A spin glass with unequal bonds on the Shastry–Sutherland lattice, repeating every 16 sites

The infinite Shastry–Sutherland lattice has sites (1,−2), (−2,−1), (2,1), (−1,2), repeated with periods (6,0) and (0,6), with metric R² = x² + y². Spins σ = ±1 have H = −Σ J σσ′, with bonds on the pairs at R² = 8 and those at 10. The couplings have periods (12,0) and (0,12). A cell's sites are a (1,−2), b (7,−2), c (−2,−1), d (4,−1), e (2,1), f (8,1), g (−1,2), h (5,2), i (1,4), j (7,4), k (−2,5), l (4,5), m (2,7), n (8,7), o (−1,8), p (5,8). Two letters name a bond, which may cross into the next cell. Unless listed, J = 1.

Sample 1: J = −1 on ao, bc, cf, eh, fh, gk, ik, im, jk, jl; J = −2 on bd; J = 2 on bn, eg, ei, il, lp, mo; J = −3 on fg; J = 3 on cg, jn.
Sample 2: J = −1 on cf, fh, fj, gi, hl, no, np; J = −2 on ac, eg; J = 2 on dh, ei, ik; J = −3 on bd, bf, bp, jn; J = 3 on eh, il, lp, mp.
Sample 3: J = −1 on bc, de, dp, mo; J = −2 on il; J = 2 on ao, cg, co, gi, hl, ik; J = −3 on bn; J = 3 on am, bp, eg, ei, fg, fh.
Sample 4: J = −1 on ad, ae, bc, bf, fh, hj, im, jn, lp; J = 2 on bd, bn, co, eh, jl; J = −3 on dp, kn, lm; J = 3 on ac, de, gi, il, jk.

Bound each sample's ground-state energy per cell, E₀, over all configurations of the infinite lattice.

Per cell, E = −S + 2W, where S is the sum of the strengths |J|, and W is that sum over the broken (positive) terms. A loop with a negative product of J is frustrated: it must break a bond. If such loops are weighted so that those through each term add to at most its strength, their total weight is at most W. Those tried here repeat no letter, and loops must close in the infinite lattice.

Sample 1 has S = 53. Its shortest candidates have 3 terms (aco, amo, bdp, deh, fhj, hjl, ilm, jkn), and the best weights give W ≥ 6. Breaking ao, bp, de, hj, im, jk in every cell would pay for these, but gives adhe no break. Allowing up to 4, 5 terms (16, 32 candidates) gives 8, 9.
The certificate puts weight 1 on amo, bdp, deh, fhj, jkn, bcon, ilpm, jlpn, ikoml. So E₀ ≥ −53 + 2·9 = −35.
Setting σ = +1 only on b, f, j, k, n breaks ao, bp, eh, hj, im, jk, ko, no, np, so W = 9 and E₀ = −35. The shortest loops proved 67% of W. A ground state can break terms with spare strength only at zero density, and here these are ac, ad, ae, bd, bf, bn, cf, cg, eg, ei, fg, gi, gk, hl, jn.

Sample 2 has S = 61. Its shortest candidates have 3 terms (aco, cfg, gik, hjl, jkn, kno), and the best weights give W ≥ 5. Breaking ao, cf, gi, hj, kn in every cell would pay for these, but gives acom no break. Allowing up to 4, 5 terms (14, 30 candidates) gives 6, 7.
The certificate puts weight 1 on aco, cfg, gik, jkn, bdhf, ehli, bdhjf. So E₀ ≥ −61 + 2·7 = −47.
Setting σ = +1 only on b, c, g, n breaks co, fg, fh, fj, gk, hl, kn, so W = 7 and E₀ = −47. The shortest loops proved 71% of W.

Sample 3 has S = 61. Its shortest candidates have 3 terms (ade, amo, bcf, bdp, bnp, deh, ilm), and the best weights give W ≥ 6. Breaking bc, bd, de, im, mo, np in every cell would pay for these, but gives adpm no break. Allowing up to 4, 5 terms (13, 25 candidates) gives 7, 8.
The certificate puts weight 1 on amo, ade, bnp, bcf, bdp, ilm, ehli, bnjlp. So E₀ ≥ −61 + 2·8 = −45.
Setting σ = +1 only on d, f, h, j, l, n, and reversing all spins with each step of (12,0), breaks ad, bd, bf, eh, lm, lp, mo, np, so W = 8 and E₀ = −45. The shortest loops proved 75% of W. Strength is spare on ac, am, ao, bn, cg, co, dh, eg, ei, fg, fh, fj, gi, gk, hj, hl, ik, jk, kn, ko, mp, no.

Sample 4 has S = 61. Its shortest candidates have 3 terms (bdp, hjl, kno), and the best weights give W ≥ 3. Breaking bp, hj, ko in every cell would pay for these, but gives acge no break. Allowing up to 4, 5 terms (9, 23 candidates) gives 6, 7.
The certificate puts weight 1 on bdp, acge, bcon, bdpn, fhlj, ikom, ehjli. So E₀ ≥ −61 + 2·7 = −47.
Setting σ = −1 only on b, d, e, h, m, n, o, p, and reversing all spins with each step of (0,12), breaks bn, bp, eg, ei, hl, ko, so W = 7 and E₀ = −47. The shortest loops proved 43% of W. Strength is spare on ac, ad, am, ao, bf, cf, co, de, dh, dp, eh, fg, gi, gk, il, jk, jn, kn, lm, lp, mp.

All this took 0.3 s, with the cell's loops already listed.